Quantum energy of scalar vibrations on a three-dimensional net with coordination 3, 4, 5 and 7 at T = 1/4

The infinite net has sites A to E in each cell (r₁,r₂,r₃). The bonds are A–B, A–B(1,0,0), A–C, A–C(1,0,0), A–E(0,0,−1), B–C, C–D, C–D(−1,0,0), C–D(−1,−1,0), C–E(0,1,0), D–E and their translates, where a bare letter means cell 0. Each site has one displacement u, with mass 1 on A, C, D, E and 4 on B. Bonds have energy ½κ(u − u′)², with κ = 1 on every bond. With ħ and Boltzmann's constant 1, bound W, the excess of the quantum over the classical mean energy per mode.

Bounds are rounded outwards (lower ones down, upper ones up), and the gaps between them come from the printed numbers.

W is the mean of g = T(y coth y − 1), y = 2√x, over the eigenvalues x = ω² of D, the matrix of force constants with each row divided by the mass of its site. As a sum of 2Tx/(x + ν²) over Matsubara frequencies ν, g(x) has derivatives of alternating sign. The absolute entries of D map the site weights (2, 1, 4, 2, 1) to (21, 11/4, 40, 21, 11), at most 11 times as much, so x ≤ 11.

Site A has two springs to mass 4 and three springs to mass 1, so Dᵢᵢ = 5 and (D²)ᵢᵢ = 5² + 2×1/4 + 3×1 = 57/2.
Site B has three springs to mass 1, so Dᵢᵢ = 3/4 and (D²)ᵢᵢ = (3/4)² + 3×1/4 = 21/16.
Site C has one spring to mass 4 and six springs to mass 1, so Dᵢᵢ = 7 and (D²)ᵢᵢ = 7² + 1/4 + 6×1 = 221/4.
Site D has four springs to mass 1, so Dᵢᵢ = 4 and (D²)ᵢᵢ = 4² + 4×1 = 20.
Site E has three springs to mass 1, so Dᵢᵢ = 3 and (D²)ᵢᵢ = 3² + 3×1 = 12.

For k = 0, 1, …, the moments mₖ = ⟨xᵏ⟩ begin 1, 79/20, 1873/80, 52279/320, 1592609/1280, 51138599/5120, 339472637/4096. The means of (11 − x)xᵏ begin 141/20, 1603/80, 30133/320, 707667/1280, 18936197/5120.

A Gauss, Radau or Lobatto rule replaces the spectrum by a few weighted nodes with the same moments up to order K, fixing none, one or both ends of x's range as nodes. The others are the roots of a polynomial that is orthogonal under the weight which vanishes at those ends. The rule integrates a Hermite interpolant of g, whose remainder has one sign, so rules with a node at 0 give lower bounds and the others upper bounds.
K = 1: Lobatto gives (141/220) g(0) + (79/220) g(11), so W ≥ 0.505.
   Gauss gives g(79/20), so W ≤ 0.745.
K = 2: Radau gives 0.3336 g(0) + 0.6664 g(1873/316), so W ≥ 0.644.
   Radau gives 0.8642 g(1603/564) + 0.1358 g(11) ≈ 0.5141 + 0.1912, so W ≤ 0.706.
K = 3: Lobatto gives 0.2533 g(0) + 0.67673 g(4.6995) + 0.06997 g(11) ≈ 0 + 0.5646 + 0.0985, so W ≥ 0.663.
   Gauss, from the roots of 6248x² − 56714x + 77739, gives 0.6030 g(1.683) + 0.3970 g(7.395) ≈ 0.245 + 0.441, so W ≤ 0.686.
K = 4: Radau, from the roots of 310956x² − 3487193x + 7808213, gives 0.16829 g(0) + 0.55766 g(3.0912) + 0.27405 g(8.1233) ≈ 0 + 0.3517 + 0.3220, so W ≥ 0.6737.
   Radau, from the roots of 839572x² − 6434731x + 7074766, gives 0.50880 g(1.3304) + 0.45651 g(6.3339) + 0.034689 g(11) ≈ 0.1721 + 0.4604 + 0.0489, so W ≤ 0.6814.

Gaps are relative to the last row's midpoint, W ≈ 0.678, and some odd K are skipped.
K | W ≥ | W ≤ | gap/W
5 | 0.6755 | 0.6785 | 0.44%
6 | 0.67718 | 0.67809 | 0.13%
7 | 0.67742 | 0.67778 | 0.053%
8 | 0.67758 | 0.67772 | 0.021%
10 | 0.677657 | 0.677673 | 0.0024%
12 | 0.6776649 | 0.6776667 | 0.00027%
14 | 0.67766569 | 0.67766597 | 4.1×10⁻⁵%
These rules and 16 exact moments took 0.3 s. The Wigner–Kirkwood series begins 79/60 − 1873/900 + 52279/9450 − 1592609/94500 ≈ −12.09, with growing terms. Over a range of T, K = 8 gives:
T | W ≥ | W ≤
1 | 0.301195 | 0.301196
1/2 | 0.497745 | 0.497746
1/4 | 0.67758 | 0.67772
1/8 | 0.7904 | 0.7926
1/16 | 0.8492 | 0.8546

Taking diagonal elements on B alone, with moments 1, 3/4, 21/16, 307/64, 5989/256, 131107/1024, …, bounds its kinetic energy per coordinate: 0.221389001 ≤ ⟨p²/2m⟩ ≤ 0.221389028, where classically it is 1/8.